Be₂⁷⁺ at a bond length of 1, lowest πu state: a lower bound from the local energy, built term by term

An electron moves around two fixed nuclei on the z axis: A, of charge 4, at z = −0.5, and B, of charge 4, at z = 0.5. Its distances are a from A and b from B. E is the lowest level with angular momentum 1 about the z axis. In atomic units, without the constant Coulomb energy between A and B,
  H = −∇²/2 + V, with V = −4/a − 4/b.
A large variational calculation gives E ≈ −5.61319 (computed), and the continuum for this symmetry starts at 0. The task is to prove a lower bound without a basis set.

Use the prolate spheroidal coordinates λ = a + b and μ = a − b, and let p = λ² − μ², so that λ ≥ 1, −1 ≤ μ ≤ 1 and V = −16λ/p. The lowest state is unique and has no nodes beyond those that its symmetry forces, so it is χ times a function of λ and μ that is even in μ, where χ = x + iy. As ∇²χ = 0, ∇²(χf) = χΔf, where Δf = ∇²f + 2∇χ·∇f/χ. Then
  |∇λ|² = 4(λ² − 1)/p, |∇μ|² = 4(1 − μ²)/p, ∇λ·∇μ = 0, Δλ = 16λ/p, Δμ = −16μ/p.

The local energy of φ = χ exp(−S) is
  W = Hφ/φ = V + ΔS/2 − |∇S|²/2.
For any state ψ of this form, integration by parts gives ⟨ψ|H − W|ψ⟩ = ∫|∇ψ − ψ∇φ/φ|²/2 ≥ 0, so E ≥ inf W (Barta's inequality). Here S must be finite inside the region. It may have cusps, but no kink across a surface, which would add a delta function to W. W is concave in the coefficients of S, so optimizing them is a convex problem with one constraint for each configuration, and only a few constraints are active. Adding a multiple of f to S changes W at the rate Δf/2 − ∇S·∇f. It can raise the best bound by at most its coefficient times the sum of these rates, weighted by the active constraints' Lagrange multipliers. Limits are for ε → 0⁺. Where W diverges, the constraint is that its leading coefficient is not negative, and the rates are those of that coefficient. The rates use the printed coefficients. Multipliers and optimized values are only computed. The multipliers add up to 1, apart from those where W diverges, and negligible ones are left out. “Proved” means that W ≥ the bound, with its denominators cleared, was verified rigorously for all configurations by Bernstein subdivision. Proved bounds are rounded down, and the gaps and their percentages come from the bounds and E as printed.

Start with S = αλ, for which
  W = −2α²(λ² − 1)/p + 8(α − 2)λ/p.
With α = 2, E ≥ −8 is proved, which leaves a gap of 2.4 to the computed E.
At the optimum, the active constraints are:
  (1) λ = 3, μ = 1 (on the axis, 1.0 from B): W = −2α² + 3α − 6, multiplier 1
  (2) λ = 1 + ε, μ = 1 (at B): εW → 4α − 8, multiplier 1.3

Each new term comes from a scan of simple ones, with constants sized from the variational wave function. Every candidate in turn is added, with all the coefficients roughly optimized, and one is picked by how much of the gap it closes, with a penalty for a long Δf. The other candidates shown are sampled afterwards, favouring those that gain, but leaving out any that beat it or nearly tie. Pairs of the candidates shown are tried too, though some may be skipped. A pair is kept only if it looks clearly better than those tried that include the term picked and have no tiny coefficient. The search also tries dropping a term that it added earlier, or changing any constant in it. These tries are reported only when they are adopted.

Round 1. About 30 candidates are tried for a term βf, including these:
  f = ln(λ² + μ²), Δf = 8(2 + 3λ² + 3μ²)/(λ² + μ²)².
  f = μ⁴/λ², Δf = 24(2μ²/λ² − μ⁴/λ⁴ − 5μ⁴/λ²)/p.
  f = μ⁴, Δf = 16(3μ² − 7μ⁴)/p.
  f = μ²/(5 + λ), Δf = (8(1 − 5μ²)/(5 + λ) − 16λμ²/(5 + λ)² + 8μ²(λ² − 1)/(5 + λ)³)/p.
  f = ln(0.5 + λ), Δf = (16λ/(0.5 + λ) − 4(λ² − 1)/(0.5 + λ)²)/p.
  f = ln(λ), Δf = 4(1/λ² + 3)/p.
With all the coefficients optimized again:
  f | rates at (1), (2) | weighted sum | best β | bound
  ln(λ² + μ²) | −3.5, 0 | −3.5 | no gain (meaning under about 1% of what is left to gain)
  μ⁴/λ² | 0.074, −24 | −31 | −0.73 | −6.35
  μ⁴ | −4, −16 | −25 | −0.25 | −6.16
  μ²/(5 + λ) | −0.16, −1.4 | −2.0 | −2.1 | −5.72
  ln(0.5 + λ) | −1.6, 2.7 | 1.9 | no gain
  ln(λ) | −1.9, 4 | 3.3 | no gain
Keep μ²/(5 + λ), so that S = αλ + βμ²/(5 + λ).
With β = −2.1 and α = 1.52, E ≥ −5.721 is proved, which leaves a gap of 0.11.
At the optimum, the active constraint is:
  (1) λ = 1.85, μ = 0.5 (0.68 from B): multiplier 1

Round 2. About 30 candidates are tried for a term γf, including these:
  f = ln(λ).
  f = ln(2 + λ² − μ²), Δf = (16(λ² − μ² − λ⁴ + μ⁴)/(2 + λ² − μ²)² − 8(2 − 5λ² − 5μ²)/(2 + λ² − μ²))/p.
  f = μ²/(0.5 + μ²), Δf = (8(1 − 5μ²)/(0.5 + μ²) + 8(9μ⁴ − 5μ²)/(0.5 + μ²)² + 32(μ⁴ − μ⁶)/(0.5 + μ²)³)/p.
  f = ln(20 + λ²), Δf = (8(5λ² − 1)/(20 + λ²) + 16(λ² − λ⁴)/(20 + λ²)²)/p.
With all the coefficients optimized again:
  f | rate at (1) | best γ | bound
  ln(λ) | −0.45 | −0.095 | −5.692
  ln(2 + λ² − μ²) | −0.21 | −0.22 | −5.680
  μ²/(0.5 + μ²) | −1.1 | −0.0027 | −5.718
  ln(20 + λ²) | 0.090 | 0.45 | −5.695
Keep ln(2 + λ² − μ²), so that S = αλ + βμ²/(5 + λ) + γ ln(2 + λ² − μ²).
With γ = −0.22, β = −2.3 and α = 1.675, E ≥ −5.682 is proved, which leaves a gap of 0.069.
At the optimum, the active constraints are:
  (1) λ = 1.71, μ = 0.49 (0.61 from B): multiplier 0.86
  (2) λ = 4.4, μ = 1 (on the axis, 1.7 from B): multiplier 0.14
Constraint (2) lies on μ = 1, where
  W = 4γ/(1 + λ²) + 16γ/((1 + λ²)(λ² − 1)) + 16γλ²/((1 + λ²)(λ² − 1)) − 8γλ²/(1 + λ²)² − 16β/((5 + λ)(λ² − 1)) − 8βλ/((5 + λ)²(λ² − 1)) + 4β/(5 + λ)³ + 8(α − 2)λ/(λ² − 1) − 2(α + 2γλ/(1 + λ²) − β/(5 + λ)²)².

Round 3. About 30 candidates are tried for a term δf, including these:
  f = λ/(0.5 + λ), Δf = (16λ/(0.5 + λ) + 8(1 − 3λ²)/(0.5 + λ)² + 8(λ³ − λ)/(0.5 + λ)³)/p.
  f = μ²/λ, Δf = 8(1/λ − μ²/λ³ − 6μ²/λ)/p.
  f = ln(5 + λ²), Δf = (8(5λ² − 1)/(5 + λ²) + 16(λ² − λ⁴)/(5 + λ²)²)/p.
  f = μ⁴.
  f = ln(λ).
  f = μ²/(0.5 + μ²).
With all the coefficients optimized again:
  f | rates at (1), (2) | weighted sum | best δ | bound
  λ/(0.5 + λ) | −0.059, −0.11 | −0.066 | −0.32 | −5.666
  μ²/λ | 0.092, 0.082 | 0.091 | 0.053 | −5.675
  ln(5 + λ²) | 0.41, −1.7 | 0.11 | 0.45 | −5.651
  μ⁴ | 1.1, −1.7 | 0.71 | 0.0063 | −5.676
  ln(λ) | −0.070, −1.1 | −0.21 | −0.081 | −5.668
  μ²/(0.5 + μ²) | −1.3, −0.19 | −1.1 | −0.0044 | −5.676
Keep ln(5 + λ²), so that S = αλ + βμ²/(5 + λ) + γ ln(2 + λ² − μ²) + δ ln(5 + λ²).
With δ = 0.45, γ = −0.23, β = −2.32 and α = 1.474, E ≥ −5.653 is proved, which leaves a gap of 0.040.
At the optimum, the active constraints are:
  (1) λ = 1.48, μ = 0.24 (0.62 from B): multiplier 0.57
  (2) λ = 2.92, μ = 1 (on the axis, 0.96 from B): multiplier 0.43
  (3) λ = 1 + ε, μ = 1 (at B): εW → 4α − 13β/9 + 8γ + 4δ/3 − 8, multiplier 0.026

Round 4. About 25 candidates are tried for a term ηf, including these:
  f = μ²/λ.
  f = ln(10 + λ² − μ²), Δf = (16(λ² − μ² − λ⁴ + μ⁴)/(10 + λ² − μ²)² − 8(2 − 5λ² − 5μ²)/(10 + λ² − μ²))/p.
  f = ln(2 + μ) + ln(2 − μ), Δf = (−16μ/(2 + μ) − 4(1 − μ²)/(2 + μ)² + 16μ/(2 − μ) − 4(1 − μ²)/(2 − μ)²)/p.
  f = ln(λ² + μ²).
With all the coefficients optimized again:
  f | rates at (1), (2), (3) | weighted sum | best η | bound
  μ²/λ | 0.97, −0.20, −12 | 0.15 | 0.030 | −5.648
  ln(10 + λ² − μ²) | 0.53, −0.92, 1.6 | −0.052 | −0.13 | −5.646
  ln(2 + μ) + ln(2 − μ) | −0.38, 0.71, 2.7 | 0.16 | 0.20 | −5.640
  ln(λ² + μ²) | 2.6, −2.5, 0 | 0.41 | 0.013 | −5.647
Keep ln(2 + μ) + ln(2 − μ), so that S = αλ + βμ²/(5 + λ) + γ ln(2 + λ² − μ²) + δ ln(5 + λ²) + η(ln(2 + μ) + ln(2 − μ)).
With η = 0.2, δ = 0.5, γ = −0.27, β = −2.08 and α = 1.489, E ≥ −5.641 is proved, which leaves a gap of 0.028.

In all, S = 1.489λ − 2.08μ²/(5 + λ) − 0.27 ln(2 + λ² − μ²) + 0.5 ln(5 + λ²) + 0.2(ln(2 + μ) + ln(2 − μ))
gives E ≥ −5.641. The gap is 1.2% of the first one, and 0.50% of the binding energy. Optimized, all the terms give −5.640, and leaving out one that was added earlier would give:
  without μ²/(5 + λ): −5.685
  without ln(2 + λ² − μ²): −5.694
  without ln(5 + λ²): −5.680